The dipole moment μ_z of HAlN⁻ from density matrices under an energy cap

HAlN⁻ is linear, in the order H–Al–N along z. It has Al–H = 1.62 Å and Al–N = 1.69 Å. Ĥ is the Coulomb Hamiltonian of 10 electrons (12 more are frozen) in 9 orbitals: 5σ² 6σ² 7σ² 2π⁴ of Hartree–Fock (RHF) in aug-cc-pVDZ, and the 4 virtual combinations closest to the STO-3G space. Its rounded integrals define a finite-basis problem, not the continuum one. Energies are in mEh, with totals counted from E(RHF) = −296.814 Eh. The Fock levels are 5σ −698 (82% on N), 6σ −340 (58% on H), 7σ −152 (73% on N), 2π −77 (72% on N), 8σ 455 (55% on Al), 3π 473 (71% on Al) and 9σ 959 (67% on Al). Percentages are uncertified weights of orbitals on atoms and, below, of vectors in excitations i → a of the RHF determinant (only the largest are listed).

ψ is the lowest of 1436 ¹A₁ states (in C₂v), and A is the dipole moment μ_z, Σqz over all charges q, about the centre of nuclear charge (in D). Operators are projected on these states. Enclose ⟨A⟩ in ψ by semidefinite programs over the 570 elements of the one- and two-electron density matrices, given the electron number N, the spin S and an upper bound U on the energy. Bounds are rounded outwards. Widths are taken from the printed bounds; other table entries, intermediate steps and diagnostics use unrounded values.

The one-electron matrix of A has the rounded eigenvalues −7.96, −5.38 (×2), −4.2, −0.19, 1.86 (×2), 5.41, 10.57, and the frozen electrons add 11.79. Filling the unrounded ones from either end with 5 pairs gives A₋ = −34.5 ≤ A ≤ A₊ = 50.9. Shell by shell, RHF gives 11.792 (frozen electrons) − 2×4.850 (5σ) + 2×7.967 (6σ) − 2×4.398 (7σ) − 4×3.752 (2π) ≈ −5.78. Every state has ⟨O†O⟩ ≥ 0 for O ~ aa (D), a†a† (Q) and a†a (G), and ⟨O†O + OO†⟩ ≥ 0 for aaa (T1) and a†aa (T2). For O ~ a†a that keep its spin and spatial symmetry, the eigenstate ψ also obeys 12 Brillouin equations ⟨[Ĥ, O]⟩ = 0 (B) and, being the lowest, stability, ⟨[O†, [Ĥ, O]]⟩ ≥ 0 (St). So ⟨A⟩ lies between the extremes of A over all density matrices that pass these tests and have ⟨Ĥ⟩ ≤ U; no gap is needed. With U = −107.36, from full CI, verified dual solutions give these intervals, whose widths are in units of 0.956, the distance from RHF's −5.776 to the uncertified true −4.820:
conditions | largest block | seconds | energy ≥ | ⟨A⟩ | width
D and occupations ≤ 2 | 21 | 0.42 | −5177 | [−33.5, 34.6] | 71
DQ | 21 | 0.51 | −804 | [−13.3, 19.9] | 35
DQG | 33 | 1.5 | −121 | [−6.8, −2.5] | 4.5
DQG + B | 33 | 1.3 | −121 | [−5.4, −3.8] | 1.7
DQG + T1 + T2 | 245 | 63 | −108.20 | [−5.4, −4.2] | 1.3
DQG + T1 + T2 + B | 245 | 68 | −108.20 | [−4.98, −4.61] | 0.39

B removes 63% of the DQG width. It cannot raise the energy bound, since the relaxed set is closed under orbital rotations. T1 and T2 take the distance from that bound to U from 13.64 to 0.84, for which a square-root law predicts a width of 4.3×√(0.84/13.64) ≈ 1.1; it is 1.2. Keeping occupations between 0 and 2, DQG + B gives [−5.6, −3.6] without D, [−5.6, −2.8] without Q and [−8.7, 18.6] without G.

On states of this N and S, with the squares O†O sorted by O's spin, the DQG certificates read, with rounded multipliers, A + 6.8 ⪰ 0.0797(U − Ĥ) + squares, whose mean in ψ includes 62% from singlet G, 14% from singlet Q and 9.5% from singlet D; and −2.5 − A ⪰ 0.0842(U − Ĥ) + squares, whose mean in ψ includes 65% from singlet G, 13% from singlet Q and 12% from triplet G. DQG's extreme one-electron density matrices (uncertified) differ most in:
element | of A | at the minimum | in ψ | at the maximum
7σ–8σ | 3.46 | −0.076 | 0.017 | 0.147
6σ–8σ | 1.78 | −0.118 | −0.027 | 0.013
2π–3π | 3.03 | −0.035 | 0.031 | 0.085
7σ | −4.4 | 1.950 | 1.951 | 1.911
The minimum has |⟨[Ĥ, O]⟩| = 160 for the rotation of 7σ into 8σ, and a violated doublet T2 condition, led by a†(6σ) a(6σ) a(8σ). The maximum has |⟨[Ĥ, O]⟩| = 180 for the rotation of 7σ into 8σ, and a violated doublet T2 condition, led by a†(6σ) a(6σ) a(8σ).

Looser caps give these intervals, beside the extremes over genuine states under the same cap:
cap U | all ¹A₁ states (uncertified) | DQG | DQG + B | DQG + B + St
none | – | [−34.5, 50.9] | [−29.5, 50.8] | [−17.2, 23.1]
0 (RHF) | [−10.6, 1.5] | [−10.9, 2.1] | [−6.9, −1.2] | [−6.9, −1.2]
−97.2 (CISD) | [−6.6, −3.0] | [−7.5, −1.8] | [−5.7, −3.4] | [−5.7, −3.4]
−107.36 (full CI) | [−4.866, −4.775] | [−6.8, −2.5] | [−5.4, −3.8] | [−5.4, −3.8]

Under the RHF and CISD caps, DQG + B gives a narrower interval than perfect knowledge of which density matrices belong to states would. With no cap, B and St leave 47% of DQG's interval, and B alone 94%. The RHF value, −5.776, is first excluded by DQG + B, and DQG + T1 + T2 + B proves that correlation in this space raises ⟨A⟩ by 0.79 to 1.17 D. ⟨A⟩ is negative, as DQG is the first to prove.